Sum-rule bounds on the polarizability of cis-HNPH

HNPH is a chain H–N–P–H′ with dihedral angle τ (0° is cis), with z pointing from N to P and H in the yz plane on the +y side. It has N–H = 1.03 Å, N–P = 1.58 Å, P–H′ = 1.47 Å, ∠HNP = 117°, ∠H′PN = 106° and τ = 0°. Ĥ is the Coulomb Hamiltonian of 8 electrons (16 more are frozen) in 8 orbitals: 8a′² 9a′² 2a″² 10a′² of Hartree–Fock (RHF) in aug-cc-pVDZ, and the 4 virtual combinations spanning their coupled response to an electric field along y. Its rounded integrals define a finite-basis problem, not the continuum one. Energies are in Eh, with totals counted from E(RHF) = −396.311 Eh. The Fock levels are 8a′ −0.635 (38% on N), 9a′ −0.473 (68% on N), 2a″ −0.427 (61% on N), 10a′ −0.397 (51% on P), v₁ 0.145, v₂ 0.257, v₃ 0.275 and v₄ 0.298. Percentages are uncertified weights of orbitals on atoms and, below, of vectors in excitations i → a of the RHF determinant (only the largest are listed).

ψ is the lowest of 924 ¹A′ states (in Cs). An excited state n, at ω above it, has strength s = |⟨n|Y|ψ⟩|², where Y sums the electrons' coordinates. Bound α_yy = 2Σs/ω in atomic units, from the sums m_k = Σsωᵏ, which are expectation values in ψ, and a sharp floor under ω. Bounds are rounded outwards. Widths are taken from the printed bounds; other table entries, intermediate steps and diagnostics use unrounded values.

Y takes ψ into 923 excited ¹A′ states, as 27% 10a′ → v₁, 17% 2a″ → v₄ and 15% 8a′ → v₁. The lowest (94% 10a′ → v₁) has ω ≥ Δ = 0.314. Both ψ and Δ come from an untimed diagonalization, and are then verified. The sums are m₀ = 7.40296, m₁ = 3.60166, m₂ = 1.83244 and m₃ = 0.974572. Putting every ω at Δ gives Unsöld's α_yy ≤ 2m₀/Δ = 14.806/0.314 ≈ 47.2. The mean is a₁ = m₁/m₀ = 0.48652, so by convexity α_yy ≥ 14.806/0.48652 ≈ 30.4. With the variance b₁² = m₂/m₀ − a₁² ≈ 0.01083, the worst case is a 2×2 matrix with elements a₁, b₁ and a* that has one level at Δ. That needs a* = 0.314 + 0.01083/(0.48652 − 0.314) ≈ 0.3768, so α_yy ≤ 14.806/(0.48652 − 0.01083/0.3768) ≈ 32.4. From m₃ the true element is a₂ ≈ 0.5494, and 14.806/(0.48652 − 0.01083/0.5494) ≈ 31.71 is a lower bound again. In general the sums through m_2k fix k Lanczos steps, and α_yy = 2m₀/(a₁ − b₁²/(a₂ − b₂²/…)). As the derivatives of 1/ω alternate in sign, this is too low when cut off after a_k (Gauss), and too high when closed by the a* that puts a pole at Δ (Radau):
k | a_k | b_k | a* | α_yy ≥ | ≤ | width/middle
1 | 0.4865 | 0.1041 | 0.3768 | 30.4 | 32.4 | 6.4%
2 | 0.5494 | 0.3248 | 0.9248 | 31.71 | 32.08 | 1.2%
3 | 1.287 | 0.4457 | 0.8632 | 31.954 | 32.018 | 0.20%
4 | 1.371 | 0.6380 | 1.116 | 31.990 | 32.007 | 0.053%
5 | 1.641 | 0.7751 | 1.458 | 32.0001 | 32.0047 | 0.014%

The 5 steps take 12 ms. At k = 2, Gauss puts the rounded strengths 4.773 at 0.409 and 2.630 at 0.627, and Radau 1.636 at 0.314, 5.715 at 0.530 and 0.052 at 1.117. The uncertified spectrum's main lines are 1.28 at 0.314 (94% 10a′ → v₁), 1.71 at 0.518 (36% 9a′ → v₃) and 2.22 at 0.548 (78% 8a′ → v₁). Radau's pole at Δ gives 32% of its bound, and the real level 25% of α_yy. The upper side has 19% of the unrounded slack. The oscillator strengths sum to 2m₁ = 7.20, against 8 active electrons.

For comparison, coupled Hartree–Fock with all electrons and all of aug-cc-pVDZ gives α_yy = 33.1 (uncertified). At a frequency ν < 0.314, 2/ω becomes 1/(ω − ν) + 1/(ω + ν). At k = 5, the ν² coefficient of α_yy lies in [177.38, 178.06], and α_yy(ν) in:
ν | k = 1 | k = 2 | k = 5
0.094 | [31.6, 34.2] | [33.20, 33.80] | [33.670, 33.684]
0.19 | [35.9, 42.3] | [38.9, 41.3] | [40.68, 40.82]
0.28 | [45.5, 88.2] | [54.3, 80.9] | [69.9, 75.9]

Changing N–P from 1.58 Å, with new orbitals:
N–P | Δ | m₀ | a₁ | b₁ | α_yy at k = 1 | at k = 5
1.40 Å | 0.294 | 7.133 | 0.4803 | 0.126 | [29.7, 32.6] | [32.1220, 32.1293]
1.80 Å | 0.337 | 7.647 | 0.4867 | 0.0904 | [31.4, 32.9] | [32.5458, 32.5487]

So α_yy is lower at 1.58 Å than at any other value shown.